Three different atoms in a one-dimensional trap

Atoms A, B and C of masses 1, 2 and 4 move on a continuous line, each in a harmonic trap with ħ = ω = 1. Pairs repel by gδ(x − x′), with g(AB) = 0, g(AC) = 1 and g(BC) = 3. E is the second level of even parity of the internal motion, without the centre of mass's ½.

Bounds are rounded outwards (lower ones down, upper ones up). Gaps come from the printed numbers.

In mass-scaled coordinates this is a plane oscillator, where a pair of reduced mass μ makes a δ line of strength γ = g√μ: 1√(4/5) = 0.89443 for AC and 3√(4/3) = 3.4641 for BC. Each ordering fills a wedge of angle φ, with cos²φ = (2/3) × (4/5)/1² = 8/15 (43.089°) for BAC, cos²φ = (2/3) × (4/3)/2² = 2/9 (61.874°) for ABC and cos²φ = (4/5) × (4/3)/4² = 1/15 (75.037°) for ACB. Free levels are 1, 3, 3, 3, 5, 5, 5, 5, …, and hard cores on all three pairs give 1 + 180°/61.874° in ABC, so 3 ≤ E ≤ 3.910.

In the free states with (2, 0), (1, 1) and (0, 2) quanta along and across AB, √π V = 0.89443 × [[59/150, 0.2117, 28/75], [0.2117, 56/75, 0.1411], [28/75, 0.1411, 9/25]] + 3.4641 × [[19/54, 0.0980, 7/27], [0.0980, 14/27, −0.3920], [7/27, −0.3920, 17/27]] ≈ [[1.571, 0.529, 1.232], [0.529, 2.464, −1.232], [1.232, −1.232, 2.503]], with eigenvalues 0.128, 2.544 and 3.866, so first order estimates 3 + 0.128/√π = 3.072.

Weinstein weakens each line by letting it act on only n Hermite modes. With G their free resolvent, each negative eigenvalue of 1/γ + G(ε) is a level lifted above ε. One mode for each line lifts this level by less than 0.01.

Rayleigh–Ritz with polynomials in each wedge's polar coordinates gives upper bounds. Gaps are relative to the shift from 3, about 0.0709.
n | trial functions | lower | upper | gap | time
1 | 7 | 3.00 | 3.63 | 889% | 70 ms
2 | 19 | 3.0700 | 3.0754 | 7.6% | 70 ms
4 | 61 | 3.070808 | 3.070908 | 0.14% | 80 ms
8 | 127 | 3.070883 | 3.070904 | 0.030% | 0.10 s
16 | 271 | 3.0708981 | 3.0709036 | 0.0078% | 0.17 s
32 | 433 | 3.0709018 | 3.0709036 | 0.0025% | 0.40 s
So 3.0709018 ≤ E ≤ 3.0709036. Eight modes give 3.000 without AC (whose trial ⟨V⟩ is 0.053) and 3.000 without BC (whose trial ⟨V⟩ is 0.014).

The same methods enclose the other low levels of this symmetry.
level | free | bounds (lower at n = 8) | all cores hard
lowest | 1 | [2.06213, 2.06289] | 1 + 180°/75.037° ≈ 3.399 in ACB
third | 3 | [3.850642, 3.850656] | 1 + 180°/43.089° ≈ 5.177 in BAC
fourth | 3 | [3.9441, 3.9459] | 3 + 180°/75.037° ≈ 5.399 in ACB
fifth | 5 | [5.057731, 5.057771] | 1 + 360°/75.037° ≈ 5.798 in ACB
sixth | 5 | [5.182353, 5.182363] | 3 + 180°/61.874° ≈ 5.909 in ABC

Scaling all couplings:
g(AC), g(BC) | lower at n = 16 | upper
0.1, 0.3 | 3.0072316 | 3.0072317
0.5, 1.5 | 3.0360286 | 3.0360298
2, 6 | 3.132256 | 3.132276
10, 30 | 3.309286 | 3.309328